A moment bootstrap for the extended Hubbard model on the Kekulé honeycomb lattice at n = 2/3

Spin-½ electrons move on an infinite two-dimensional lattice with sites A, B, C, D, E and F in each cell. Each cell's bonds, with the far end's cell offset in brackets, are of two types:
  α (in hexagons): A–B, A–F, B–C, C–D, D–E, E–F, with t = 1, V = 1.5
  β (between hexagons): A–D(1,0), B–E(0,1), F–C(1,−1), with t = 0.8, V = 1.2
Each site has three bonds.

  H = Σ_bonds [−t T_ij + V n_i n_j] + Σ_sites U d_i,

with T_ij = Σ_σ (c†_iσ c_jσ + h.c.), n_i = n_i↑ + n_i↓ and d_i = n_i↑ n_i↓. Here U = 3. There are n = 2/3 electrons per site, or 4 per cell, and e is the ground-state energy per site. Which families of operators raise the lower bound on e most?

Bounds on e are rounded outwards (lower ones down, upper ones up). Gaps and percentages come from the rounded bounds.

For any operators O_a, the matrix ⟨O_a† O_b⟩ is positive semidefinite. The expectation values (moments) of a ground state averaged over the symmetries of H obey this. So the least energy of all symmetric moments that do, and that have the given density, is a lower bound, which a sum of squares certifies. Sites are named by position, so B10 is site B of cell (1,0). The equation of motion
  [c↑(A00), H] = 3 n↓(A00) c↑(A00) − [c↑(B00) + c↑(F00)] − 0.8 c↑(D10) + 1.5 [n(B00) + n(F00)] c↑(A00) + 1.2 n(D10) c↑(A00)
suggests which O to try.

Positive density matrices on single bonds, kept throughout, give e ≥ −1.2721. At that optimum the amplitudes g = ⟨c†_i↑ c_j↑⟩ around a site have Σg² = 3 × 0.332² ≈ 0.331, above Pauli's limit ⟨n↑⟩(1 − ⟨n↑⟩) = 0.333 × 0.667 ≈ 0.222. Operators are taken from windows: those of radius 0 to 3, counted in bonds, around the site A00 hold 1, 4, 10 and 19 sites. Taking as O every c_i and c†_i in the largest window gives −0.7674. That optimum has Σg² = 2 × 0.232² + 0.217² ≈ 0.155. The site is empty, spin up, spin down or doubly occupied with probabilities 0.493, 0.1735, 0.1735 and 0.160, for which Cauchy–Schwarz allows 0.1735(√0.493 + √0.160)² ≈ 0.211. Adding b_iσ = (2n_i,−σ − 1)c_iσ gives −0.7195. With windows of radius 0, 1, 2 and 3 this bound is −1.2721, −0.9543, −0.7826 and −0.7195.

Upper bounds come from trial states. Uncorrelated sites, filled at random so as to minimize just the on-site terms, have energy 14/15. A Hartree–Fock state in a doubled cell (local spins up to 0.11, hardly any net spin) gives e ≤ −0.1678. Separate strips holding 8/9 of the bonds, in matrix-product states of bond dimension 120, give e ≤ −0.1876. A gap is the distance from a lower bound to −0.1876, relative to the energy 14/15 + 0.1876 ≈ 1.1209 gained over the uncorrelated sites.

Each round now tries every remaining family and keeps the best. One-site operators fill the window of radius 3, and the others that of radius 2, which has 9 bonds. Here a pair i, j is a bond; a triple i, j, k is any three connected sites; l is two bonds from i; ñ_i = n_i − 1; S is the spin. Adjoints and all spin components are included. The 4-site ρ is the density matrix of the sites A00 B00 C00 E01. A ground state also has ⟨[H, O]⟩ = 0, which is tried for number-conserving O of low degree whose equation needs no new moments. Trials above a size limit were skipped. Each entry is the rise of the rounded lower bound, in percent of the distance 0.5319 from −0.7195 to the upper bound, and 0 stands for anything under 0.05.
family | new moments at first | round 1 | round 2 | round 3 | round 4
{n_i, n_i², S_i, c†_i c_j} | 233 | 22.4 | 1.9 | 1.3 | 0.5
{c_i c_i, c_i c_j} | 77 | 2.4 | 0 | 0 | 0
ñ_i c_j | 159 | 41.0 | 7.4 | kept | kept
S_i c_j | 198 | 1.3 | 0.6 | 1.9 | 2.1
c†_i c_j c_j | 158 | 2.0 | 0.1 | 0.7 | 0.6
S_i S_j | 40 | 0 | 0 | 0 | 0
{c†_i b_j, b†_i b_j} | 362 | 0.1 | 0 | 0 | 0
S_i b_j | 198 | 1.9 | 1.3 | 0.4 | 0.6
c†_i c_j c_k | 1274 | 0 | not tried | not tried | not tried
ñ_i c_l | 331 | 0 | 5.0 | 4.5 | kept
4-site ρ | 491 | 45.8 | kept | kept | kept
⟨[H, O]⟩ = 0 | 0 | no equations | 0.2 | 0.2 | 0.1
Once 4-site ρ is in, the gain from ñ_i c_l grows from 0% to 5.0%. Once ñ_i c_j is in, the gain from S_i c_j grows from 0.6% to 1.9%. Most of what ñ_i c_j offered in round 1 is also supplied by 4-site ρ. Most of what {n_i, n_i², S_i, c†_i c_j} offered in round 1 is also supplied by 4-site ρ.

In the ladder each row adds to those above it. The last columns are some uncertified means at one optimum. Sums and limits use their unrounded values.
added | moments | largest matrix | seconds for this solve alone | lower bound | gap | d_i | T_ij on α | n_i n_j on α | T_ij on β | n_i n_j on β | Σg² | its Cauchy–Schwarz limit
bonds only | 18 | 4 | <0.1 | −1.2721 | 97% | 0.092 | 1.330 | 0.149 | 1.330 | 0.149 | 0.331 | 0.220
c_i | 39 | 19 | <0.1 | −0.7674 | 52% | 0.160 | 0.928 | 0.013 | 0.868 | 0.013 | 0.155 | 0.211
b_i | 92 | 38 | <0.1 | −0.7195 | 47% | 0.125 | 0.926 | 0.084 | 0.859 | 0.084 | 0.153 | 0.221
4-site ρ | 583 | 38 | 0.9 | −0.4759 | 26% | 0.092 | 0.909 | 0.225 | 0.817 | 0.241 | 0.145 | 0.220
ñ_i c_j | 722 | 56 | 1 | −0.4364 | 22% | 0.088 | 0.888 | 0.232 | 0.771 | 0.249 | 0.136 | 0.219
ñ_i c_l | 1144 | 86 | 3 | −0.4122 | 20% | 0.074 | 0.879 | 0.253 | 0.749 | 0.276 | 0.132 | 0.215
S_i c_j | 1501 | 104 | 4 | −0.4011 | 19% | 0.078 | 0.877 | 0.253 | 0.755 | 0.276 | 0.132 | 0.216

From the bound −0.4011 after round 4, leaving out c_i costs 0.0979; ñ_i c_j costs 0.0412; b_i costs 0.0331; ñ_i c_l costs 0.0250; S_i c_j costs 0.0111; 4-site ρ costs 0.0094.

The gap 0.2135 of the best bound splits among the terms of H by the difference of their uncertified means:
term | coefficient per site | mean in the bound | in the best trial state | part of the gap
d_i | 3 | 0.07750 | 0.07433 | −0.0095
T_ij on α bonds | −1 | 0.87700 | 0.90323 | −0.0262
n_i n_j on α bonds | 1.5 | 0.25315 | 0.28820 | 0.0526
T_ij on β bonds | −0.4 | 0.75459 | 0.41838 | 0.1345
n_i n_j on β bonds | 0.6 | 0.27593 | 0.37938 | 0.0621

Result: −0.4011 ≤ e ≤ −0.1876, a gap of 19%. The best mean-field energy found, −0.1678, is too high by 0.0198 to 0.2333.